Density-matrix bounds for cis-difluorodiazene (FNNF) as it twists about N1–N2, (8e, 8o)

The model geometry is planar C2v, with these bond lengths in Å: N1–F1, N2–F2 1.36; N1–N2 1.21. Angle: F1–N1–N2 115°. Dihedral: F1–N1–N2–F2 0°. From there the two halves turn rigidly about N1–N2, until the dihedral F1–N1–N2–F2 is θ = 0°, 30°, 60°, 90°, 120°, 150° and 180°. At each point H is the Coulomb Hamiltonian of 8 electrons in the 8 natural orbitals of a ¹A CASSCF/cc-pVDZ solution, with 12 inner orbitals (6 a, 6 b) kept full. This finite model is defined by its integrals in double precision, and its lower bounds say nothing about the continuum.

Orbitals at 0° (C2 labels; main atomic weights):
1 (a): σ(N1–N2); N 2p 89%
2 (a): σ(N–F); F 2p 55%, N 2p 43%
3 (b): σ(N–F); F 2p 69%, N 2p 30%
4 (b): π(N1–N2); N 2p 98%
5 (a): π*(N1–N2); N 2p 94%
6 (a): σ*(N–F); N 2p 40%, F 2p 37%
7 (b): mixed; N 2p 53%, F 2p 24%
8 (b): σ*(N1–N2); N 2p 70%, N 2s 20%

E(θ) is H's lowest singlet eigenvalue, in millihartree (mEh) from −307.596 hartree. The correlation energy will mean its depth below the restricted Hartree–Fock solution of H that is reached from Φ, the closed-shell determinant of these orbitals with most weight in that state. How do the lower bounds hold up along this path, and do MP2 or coupled cluster fall below them?

Energy bounds are rounded outwards (lower ones down, upper ones up), and MP2, CCSD and CCSD(T) energies towards E. The bounds' gaps, and the percentages that follow, come from the printed numbers.

⟨H⟩ is linear in the one- and two-electron density matrices (the moments), so its minimum under conditions that every state obeys is a lower bound, here certified in interval arithmetic. The minimizing moments are called the optimum. With annihilators a, occupations n = a†a and their total N, ⟨B†B⟩ ≥ 0 for any linear combination B of monomials aa (D), a†a† (Q) or a†a (G). For aaa (T1) or a†aa (T2), the three-electron terms cancel in ⟨B†B + BB†⟩ ≥ 0. The moments are spin-invariant, and obey the sum rules ⟨X(N − 8)⟩ = ⟨XS_z⟩ = 0 for X = 1 or a†a.

Full CI gives the trial state Ψ (¹A), which is numerically exact, so the gaps below are the lower bounds' own slack.
θ | natural occupations | weight of Φ | correlation energy | E ≤
0° | 1.98 1.96 1.95 1.92 0.08 0.05 0.04 0.02 | 0.91 | 163 | −163.804
30° | 1.98 1.96 1.95 1.91 0.09 0.05 0.04 0.02 | 0.90 | 166 | −148.462
60° | 1.98 1.95 1.95 1.89 0.11 0.05 0.05 0.02 | 0.89 | 172 | −101.993
90° | 1.98 1.95 1.95 1.78 0.23 0.05 0.05 0.02 | 0.83 | 185 | −29.098
120° | 1.98 1.95 1.95 1.88 0.12 0.05 0.04 0.02 | 0.88 | 177 | −85.632
150° | 1.98 1.96 1.95 1.91 0.09 0.06 0.04 0.02 | 0.90 | 168 | −136.446
180° | 1.98 1.96 1.95 1.92 0.08 0.06 0.04 0.02 | 0.91 | 166 | −154.118

Lower bounds, with each gap as a share of the correlation energy:
θ | DQ | DQG | DQG+T1 | DQG+T1+T2
0° | −1286 (688%) | −177.85 (8.6%) | −168.17 (2.7%) | −164.368 (0.35%)
30° | −1273 (677%) | −162.99 (8.8%) | −153.05 (2.8%) | −149.035 (0.35%)
60° | −1243 (663%) | −118.00 (9.3%) | −107.21 (3.0%) | −102.594 (0.35%)
90° | −1243 (656%) | −49.8 (11%) | −35.87 (3.7%) | −29.801 (0.38%)
120° | −1279 (674%) | −103.03 (9.8%) | −91.19 (3.1%) | −86.281 (0.37%)
150° | −1272 (676%) | −151.73 (9.1%) | −141.15 (2.8%) | −137.043 (0.36%)
180° | −1270 (672%) | −168.91 (8.9%) | −158.59 (2.7%) | −154.702 (0.35%)
mean seconds | 0.2 | 0.4 | 0.9 | 7.0

Next is the DQG optimum, uncertified. An eigenvalue is the least value of a condition's mean square over B with coefficients of norm 1 (– if above −10⁻⁵).
θ | DQG gap | largest difference from Ψ's occupations | T1 eigenvalue | T2 eigenvalue | gap closed by T1
0° | 14.046 | 0.013 | −0.0081 | −0.011 | 69%
30° | 14.528 | 0.015 | −0.0082 | −0.012 | 68%
60° | 16.007 | 0.022 | −0.0086 | −0.011 | 67%
90° | 20.702 | 0.048 | −0.0098 | −0.015 | 67%
120° | 17.398 | 0.028 | −0.0093 | −0.013 | 68%
150° | 15.284 | 0.015 | −0.0095 | −0.012 | 69%
180° | 14.792 | 0.012 | −0.0098 | −0.013 | 70%

At 0°, Ψ has the leading weights |22220000⟩ 0.908, |22202000⟩ 0.030, |21120110⟩ 0.017 (digits are occupations of that point's natural orbitals, in order). The DQG optimum violates T2, for example on orbitals 2, 3 [σ(N–F)], 6 [σ*(N–F)] and 7 [mixed]. Take B₁ = a†₇↓a₆↑a₂↓ and B₂ = a†₆↓a₆↑a₃↓ (braces are anticommutators).
rounded mean of | Ψ | DQG
{B₁†, B₁} = n₂↓n₆↑(1−n₇↓) + (1−n₂↓)(1−n₆↑)n₇↓ = n₇↓ + n₂↓n₆↑ − n₂↓n₇↓ − n₆↑n₇↓ | 0.0132 | 0.0110
{B₂†, B₂} = n₃↓n₆↑(1−n₆↓) + (1−n₃↓)(1−n₆↑)n₆↓ | 0.0087 | 0.0031
{B₁†, B₂} = −[n₆↑ + (1−n₆↑)]a†₂↓a†₆↓a₇↓a₃↓ = −a†₂↓a†₆↓a₇↓a₃↓ | 0.0088 | 0.0081
In the last column the cross term's size exceeds the Cauchy–Schwarz limit √(0.0110×0.0031) = 0.0058. For B = B₁ − 2B₂, ⟨B†B + BB†⟩ = 0.0110 + 4×0.0031 − 4×0.0081 = −0.0090, against 0.0128 in Ψ. Alone, this 2×2 block gives E ≥ −177.76, closing 0.6% of the gap.

That optimum also violates T1, for example on orbitals 3 [σ(N–F)], 6 [σ*(N–F)] and 7 [mixed]. Take B₁ = a₇↑a₆↓a₃↑ and B₂ = a₇↑a₆↑a₃↓.
rounded mean of | Ψ | DQG
{B₁†, B₁} = n₃↑n₆↓n₇↑ + (1−n₃↑)(1−n₆↓)(1−n₇↑) = 1 − n₃↑ − n₆↓ − n₇↑ + n₃↑n₆↓ + n₃↑n₇↑ + n₆↓n₇↑ | 0.0080 | 0.0046
{B₂†, B₂} = n₃↓n₆↑n₇↑ + (1−n₃↓)(1−n₆↑)(1−n₇↑) | 0.0011 | −0.0001
{B₁†, B₂} = [n₇↑ + (1−n₇↑)]a†₃↑a†₆↓a₆↑a₃↓ = a†₃↑a†₆↓a₆↑a₃↓ | 0.0016 | 0.0033
The last column's −0.0001 for B₂ is already impossible, and the cross term makes it worse. For B = B₁ − 2B₂, ⟨B†B + BB†⟩ = 0.0046 − 4×0.0001 − 4×0.0033 = −0.0090, against 0.0060 in Ψ. Alone, this 2×2 block gives E ≥ −177.79, closing 0.4% of the gap.

At 90°, where the DQG gap is largest in mEh, Ψ has the leading weights |22220000⟩ 0.832, |22202000⟩ 0.091, |21120110⟩ 0.012. The DQG optimum violates T1, for example on orbitals 2, 3 [σ(N–F)], 5 [π*(N–F, N–N)], 6 [mixed] and 7 [σ*(N–F)]. Take B₁ = a₇↑a₅↑a₂↑ and B₂ = a₆↑a₅↑a₃↑.
rounded mean of | Ψ | DQG
{B₁†, B₁} = n₂↑n₅↑n₇↑ + (1−n₂↑)(1−n₅↑)(1−n₇↑) = 1 − n₂↑ − n₅↑ − n₇↑ + n₂↑n₅↑ + n₂↑n₇↑ + n₅↑n₇↑ | 0.0106 | 0.0095
{B₂†, B₂} = n₃↑n₅↑n₆↑ + (1−n₃↑)(1−n₅↑)(1−n₆↑) | 0.0108 | 0.0066
{B₁†, B₂} = [n₅↑ + (1−n₅↑)]a†₂↑a†₇↑a₆↑a₃↑ = a†₂↑a†₇↑a₆↑a₃↑ | −0.0097 | −0.0099
In the last column the cross term's size exceeds the Cauchy–Schwarz limit √(0.0095×0.0066) = 0.0079. For B = B₁ + B₂, ⟨B†B + BB†⟩ = 0.0095 + 0.0066 − 2×0.0099 = −0.0037, against 0.0020 in Ψ. Alone, this 2×2 block gives E ≥ −49.6, closing 1.0% of the gap.

That optimum also violates T2, for example on orbitals 5 [π*(N–F, N–N)], 6 [mixed] and 7 [σ*(N–F)]. Take B₁ = a†₇↓a₆↑a₅↑ and B₂ = a†₆↓a₇↑a₅↑.
rounded mean of | Ψ | DQG
{B₁†, B₁} = n₅↑n₆↑(1−n₇↓) + (1−n₅↑)(1−n₆↑)n₇↓ = n₇↓ + n₅↑n₆↑ − n₅↑n₇↓ − n₆↑n₇↓ | 0.0102 | 0.0079
{B₂†, B₂} = n₅↑(1−n₆↓)n₇↑ + (1−n₅↑)n₆↓(1−n₇↑) | 0.0110 | 0.0066
{B₁†, B₂} = −[n₅↑ + (1−n₅↑)]a†₆↑a†₆↓a₇↓a₇↑ = −a†₆↑a†₆↓a₇↓a₇↑ | −0.0080 | −0.0084
In the last column the cross term's size exceeds the Cauchy–Schwarz limit √(0.0079×0.0066) = 0.0072. For B = B₁ + B₂, ⟨B†B + BB†⟩ = 0.0079 + 0.0066 − 2×0.0084 = −0.0023, against 0.0052 in Ψ. Alone, this 2×2 block gains next to nothing.

At 180°, Ψ has the leading weights |22220000⟩ 0.906, |22202000⟩ 0.029, |21120110⟩ 0.018. The DQG optimum violates T2, for example on orbitals 2, 3 [σ(N–F)], 5 [π*(N1–N2)], 6 [σ*(N–F)] and 7 [mixed]. Take B₁ = a†₅↓a₆↑a₂↑ and B₂ = a†₅↓a₇↑a₃↑.
rounded mean of | Ψ | DQG
{B₁†, B₁} = n₂↑(1−n₅↓)n₆↑ + (1−n₂↑)n₅↓(1−n₆↑) = n₅↓ − n₂↑n₅↓ + n₂↑n₆↑ − n₅↓n₆↑ | 0.0166 | 0.0207
{B₂†, B₂} = n₃↑(1−n₅↓)n₇↑ + (1−n₃↑)n₅↓(1−n₇↑) | 0.0082 | 0.0002
{B₁†, B₂} = [(1−n₅↓) + n₅↓]a†₂↑a†₆↑a₇↑a₃↑ = a†₂↑a†₆↑a₇↑a₃↑ | 0.0105 | 0.0094
In the last column the cross term's size exceeds the Cauchy–Schwarz limit √(0.0207×0.0002) = 0.0020. For B = B₁ − 2B₂, ⟨B†B + BB†⟩ = 0.0207 + 4×0.0002 − 4×0.0094 = −0.0161, against 0.0074 in Ψ. Alone, this 2×2 block, the better of two tried, gives E ≥ −168.84, closing 0.5% of the gap.

MP2, CCSD (iterated from the CISD amplitudes) and CCSD(T) are floating-point values for the same H, on the restricted Hartree–Fock solution that Φ relaxes to.
θ | HOMO–LUMO gap (hartree) | MP2 | CCSD | CCSD(T)
0° | 0.79 | −128.0 | −162.57 | −163.29
30° | 0.75 | −111.6 | −147.17 | −147.93
60° | 0.67 | −61.1 | −100.48 | −101.40
90° | 0.52 | 25.2 | −26.9 | −28.47
120° | 0.63 | −42.3 | −84.30 | −85.06
150° | 0.74 | −98.4 | −135.27 | −135.92
180° | 0.80 | −117.5 | −152.98 | −153.60
All the values shown lie above the upper bounds, and so above E.

One point's lower bound and another's upper bound enclose E(90°) − E(0°), which the trial energies put at 134.706.
conditions | at least | at most | width over that
DQG | −49.8 − (−163.804) = 114.004 | −29.098 − (−177.85) = 148.752 | 26%
DQG+T1 | −35.87 − (−163.804) = 127.934 | −29.098 − (−168.17) = 139.072 | 8.3%
DQG+T1+T2 | −29.801 − (−163.804) = 134.003 | −29.098 − (−164.368) = 135.27 | 0.94%
DQG+T1 proves that 0° is the lowest of these points in this orbital space, whereas DQG cannot rule out 180°.